Two biased qubits with XX coupling, and one mode with transverse coupling

With Pauli matrices X, Y, Z and an untruncated oscillator a, in units of a's quantum,
H = 0.1(X₁ + X₂) + 0.25Z₁ + 0.5Z₂ + X₁X₂ + a†a + X₁(a + a†).
Bound the ground energy E from below, by sums of squares and by constraints on the ground state's moments.

Bounds are rounded outwards (lower ones down, upper ones up). Gaps and percentages come from the printed numbers, unless stated otherwise.

H is real. A Ritz state with up to 12 quanta gives E ≤ −2.1504355, which is S ≈ 0.898 below the uncoupled level at −1.252. Dropping the square A†A with A = X₁ + a leaves −1 + 0.1(X₁ + X₂) + 0.25Z₁ + 0.5Z₂ + X₁X₂, so E ≥ −2.2521, a gap of 0.11 S.

Any other squares A†A may be dropped too, if what remains acts on the qubits alone. Letting A combine a, a† and qubit operators of the same symmetry gives −2.1808, closing 70% of that gap. Further terms in A, the best pair first, with the runners-up in brackets:
Z₁Z₂a and Z₁Z₂a†: −2.1612, 89% closed (in their place, the pair with Y₁Y₂a would reach about −2.1618 and that with Z₁a −2.1687).
X₁a and X₁a†: −2.1597, 91% closed (in their place, the pair with iY₁Z₂a would reach about −2.1597 and that with X₂a −2.1597).

Pruned and rounded, such a certificate is H = R + Σ Qᵢⱼvᵢ†vⱼ, with Q positive semidefinite and given by its lower triangle:
v = (1, X₁, iY₁Z₂, a, a†, X₁a, Z₁Z₂a, Z₁Z₂a†),
Q = [0.012; 0.004, 0.054; −0.084, 0.063, 0.954; 0, 0.022, −0.006, 0.023; 0.004, 0.015, 0.013, 0, 0.008; 0.009, −0.004, −0.088, 0, 0, 0.009; −0.092, 0.035, 0.94, −0.008, 0, −0.089, 0.951; 0.004, 0.016, 0.014, 0, 0.008, 0, 0, 0.009].
Expanding reproduces H's terms with oscillators, here up to adjoints:
X₁a: 0.009 + 0.022 + 0.015 + 0.94 + 0.014 = 1
a†a: 0.023 + 0.008 + 0.009 + 0.951 + 0.009 = 1
a: 0.004 − 0.004 = 0
iY₁Z₂a: −0.035 + 0.016 + 0.006 + 0.013 = 0
Z₁Z₂a: −0.092 + 0.004 + 0.088 = 0
Z₁Z₂a†a: −2·0.008 + 2·0.008 = 0
What remains is R = −1.037 + 0.092X₁ + 0.25Z₁ + 0.1X₂ + 0.5Z₂ + X₁X₂ + 0.11Z₁Z₂, whose lowest eigenvalue gives E ≥ −2.179. This short version closes 72% of the first gap.

Allowing every A that is linear in the oscillator is the same as minimizing ⟨H⟩ over moments of degree 2 with all ⟨A†A⟩ ≥ 0, and gives −2.1590. An eigenstate also has ⟨[H, O]⟩ = 0, which that optimum violates. Of the most violated cases, these four gain most, with shares from unrounded bounds:
[H, X₁Z₂a] = −Z₂ − 2iY₂a − 0.2iX₁Y₂a − X₁Z₂a + 0.5iY₁Z₂a has the mean −0.051. Imposed alone, it closes 29% of what is left.
[H, iX₁Y₂a†a] = i(Y₂a − Y₂a†) − 2Z₂a†a + X₁X₂a†a − 0.2X₁Z₂a†a − 0.5Y₁Y₂a†a has the mean 0.093. Imposed alone, it closes 11% of what is left.
[H, Z₁X₂a] = −iY₁X₂ − 2iY₁a − 0.2iY₁X₂a − Z₁X₂a + iZ₁Y₂a − 2i(Y₁X₂a² + Y₁X₂a†a) has the mean 0.049. Imposed alone, it closes 6.3% of what is left.
[H, X₁a] = −1 − X₁a + 0.5iY₁a has the mean 0.022. Imposed alone, it closes 5.8% of what is left.
A ground state has ⟨O†[H, O]⟩ ≥ 0 as well, since O cannot lower its energy. One case limits the fourth moment:
O = a²: ⟨2X₁a†²a + 2a†²a²⟩ ≤ 0.

In the table O runs over the products whose commutator fits the degree, and ⟨Oᵢ†[H, Oⱼ]⟩ is a positive matrix. A row keeps the bound from a subset of its constraints if that came out higher.
constraints | moments | lower bound | gap/S | time
degree 2: squares | 51 | −2.1590 | 0.0095 | 20 ms
and [H, O] | 51 | −2.1529 | 0.0027 | 20 ms
and O†[H, O] | 51 | −2.1504383 | 3.1e-6 | 50 ms
degree 4: squares alone | 125 | −2.1590 | 0.0095 | 50 ms
and O†[H, O] for O = a² | 125 | −2.15123 | 8.8e-4 | 40 ms
and [H, O] | 125 | −2.15069 | 2.8e-4 | 50 ms
and O†[H, O] | 125 | −2.1504383* | 3.1e-6 | 0.2 s
*Proved, but the solver was too inaccurate to tell whether these constraints give more.
Squares of degree 4 alone gain nothing, as their quartic terms cannot cancel. The solver's residuals are bounded with the ground state's ‖aᵏψ‖ ≤ 1, which follows from taking those powers for O. Maximizing ⟨H⟩ under the last row's constraints gives E ≤ −2.150417 with no trial state.

With ⟨H⟩ held below the Ritz bound, the sixth row encloses these moments of the equal mixture of ground states:
moment | first row's optimum (uncertified) | proved
⟨X₁⟩ | −0.359 | [−0.66, −0.47]
⟨Z₁⟩ | −0.190 | [−0.160, −0.150]
⟨X₂⟩ | 0.300 | [0.40, 0.57]
⟨Z₂⟩ | −0.503 | [−0.497, −0.493]
⟨X₁X₂⟩ | −0.862 | [−0.867, −0.864]
⟨X₁a⟩ | −0.970 | [−0.967, −0.962]
⟨a²⟩ | 0.970 | [0.962, 0.967]
⟨a†a⟩ | 0.947 | [0.934, 0.943]